30 strictly correlated electrons in a Gaussian cloud

In continuous three-dimensional space, 30 electrons have a density ρ ∝ exp(−r²). Pairs at distance d repel with w = 1/d. V is the least mean repulsion of any plan, a joint distribution of the 30 positions with density ρ.

Bounds on V are rounded outwards (lower ones down, upper ones up), and percentages come from the printed numbers unless stated otherwise. Each ⟨1/r⟩_k is rounded up.

A simple plan puts electron k in the k-th concentric shell of unit charge, in a random direction. By Newton's theorem it sees the inner ones as central charges, so V ≤ Σ(k − 1)⟨1/r⟩_k ≤ 1·2.41 + 2·1.99 + 3·1.75 + 4·1.59 + 5·1.47 + 6·1.37 + 7·1.29 + 8·1.22 + 9·1.16 + 10·1.11 + 11·1.06 + 12·1.02 + 13·0.974 + 14·0.938 + 15·0.903 + 16·0.870 + 17·0.839 + 18·0.810 + 19·0.781 + 20·0.753 + 21·0.726 + 22·0.698 + 23·0.671 + 24·0.643 + 25·0.614 + 26·0.583 + 27·0.548 + 28·0.506 + 29·0.434 ≤ 344.

Upper bounds. The mean number N(r) within r is 1, 2, … at r = 0.363, 0.465, 0.541, 0.603, 0.658, 0.709, 0.756, 0.801, 0.844, 0.885, 0.926, 0.967, 1.01, 1.05, 1.09, 1.13, 1.17, 1.21, 1.26, 1.30, 1.35, 1.41, 1.46, 1.52, 1.59, 1.67, 1.77, 1.89, 2.09. Cut ρ into 3000 thin shells of equal weight, deal them into 100 equally likely configurations, optimize each one's angles and rotate it at random. Placing electrons at N(r) = t, 1 + t, 2 + t, … for 0 < t < 1 gives V ≤ 311.122, the zigzag t, 2 − t, 2 + t, 4 − t, 4 + t, … gives 311.073, and annealing the deal gives 310.956 (27 s).

Lower bounds. Suppose w ≥ g = u(r) + u(r′) + Σ_{l≤L} K_l(r, r′) P_l(cos θ) at all radii and mutual angles θ, where each kernel K_l is positive semidefinite. Summed over all pairs and self-pairs, its term is a sum of squared multipole moments, which average at least those of ρ (zero for l > 0). So V ≥ 29∫ρu + ½∬ρρK₀ − ½Σ∫ρK_l(r, r). A semidefinite program finds g in 22 radial splines, and interval arithmetic checks it everywhere, lowering it slightly where needed. Gaps to the best plan are relative to its repulsion:
L | unknowns | V ≥ | gap | time | g at r = r′ = 1.1
0 | 253 | 212.368 | 32% | 6 s | 0.455
1 | 506 | 282.007 | 9.3% | 15 s | 0.643 + 0.306 cos θ
2 | 759 | 298.451 | 4.0% | 18 s | 0.703 + 0.394 cos θ + 0.146 P₂
3 | 1012 | 306.826 | 1.3% | 19 s | 0.747 + 0.475 cos θ + 0.246 P₂ + 0.101 P₃
4 | 1265 | 309.432 | 0.49% | 20 s | 0.768 + 0.517 cos θ + 0.303 P₂ + 0.151 P₃ + 0.051 P₄
6 | 1771 | 310.716 | 0.077% | 32 s | 0.791 + 0.567 cos θ + 0.373 P₂ + 0.220 P₃ + 0.112 P₄ + 0.046 P₅ + 0.012 P₆
8 | 2277 | 310.725 | 0.074% | 48 s | 0.791 + 0.568 cos θ + 0.374 P₂ + 0.221 P₃ + 0.113 P₄ + 0.047 P₅ + 0.012 P₆ + 0.001 P₈
Terms of g under 0.0005 in size are left out.

So 310.725 ≤ V ≤ 310.956. What follows is uncertified. In the best plan, multipole fluctuations account for 3% of the unrounded gap (l = 1), 8% (l = 2), 4% (l = 3), 4% (l = 4), 6% (l = 5) and 6% (l = 6). The rest is any other l, w − g on the plan's pairs, and discretization.

The bound's derivative approximates the Kantorovich potential v = δV/δρ; a trap −v would balance the repulsion. The last three columns are averages over the best plan, for an electron at r and for the count within r:
r | N(r) | ρ | v − v(2.5) | r² × outward force | distance to nearest neighbour | count's variance
0.21 | 0.20 | 5.2 | 18.6 | 0.19 | 0.64 | 0.2
0.3 | 0.58 | 4.9 | 18.2 | 0.51 | 0.66 | 0.2
0.59 | 3.78 | 3.8 | 15.9 | 3.40 | 0.66 | 0.5
0.76 | 7.09 | 3.0 | 14.1 | 6.28 | 0.69 | 0.5
0.89 | 10.11 | 2.4 | 12.7 | 8.91 | 0.72 | 0.4
1 | 12.83 | 2.0 | 11.4 | 11.23 | 0.73 | 0.9
1.2 | 17.69 | 1.3 | 9.24 | 15.32 | 0.82 | 1.3
1.3 | 19.90 | 0.99 | 8.20 | 17.02 | 0.87 | 1.1
1.5 | 23.63 | 0.57 | 6.30 | 20.06 | 0.99 | 0.8
1.7 | 26.32 | 0.30 | 4.64 | 22.27 | 1.1 | 0.7
2.2 | 29.36 | 0.043 | 1.43 | 25.53 | 1.4 | 0.2
2.5 | 29.82 | 0.010 | 0 | 26.64 | 1.7 | 0.1

How closely the rounded series for g follow w at r = r′ = 1.1:
θ | w | L = 1 | L = 2 | L = 4 | L = 8
15° | 3.482 | 0.939 | 1.215 | 1.696 | 1.962
30° | 1.756 | 0.908 | 1.135 | 1.455 | 1.576
45° | 1.188 | 0.859 | 1.018 | 1.162 | 1.182
60° | 0.909 | 0.796 | 0.882 | 0.908 | 0.907
75° | 0.747 | 0.722 | 0.747 | 0.736 | 0.745
90° | 0.643 | 0.643 | 0.630 | 0.636 | 0.643
105° | 0.573 | 0.564 | 0.543 | 0.573 | 0.571
120° | 0.525 | 0.490 | 0.488 | 0.523 | 0.524
150° | 0.471 | 0.378 | 0.453 | 0.462 | 0.469
180° | 0.455 | 0.337 | 0.455 | 0.454 | 0.455

Each program's dual is a relaxed pair distribution. In any plan 30 + 2⟨Σ_{i<j} P_l(cos θ)⟩ is a mean square, but these distributions need to keep it nonnegative only for l ≤ L:
l | L = 1 | L = 2 | L = 4 | L = 8 | plan
1 | 0.1 | 0.1 | 0.1 | 0.04 | 0.1
2 | −399 | 0.2 | 1.0 | 1.0 | 1.5
3 | 72 | −413 | 0.3 | 1.2 | 1.0
4 | 345 | 304 | 8 | 2.1 | 2.3
5 | −22 | 20 | −219 | 20 | 16
6 | −222 | 299 | 223 | 6 | 6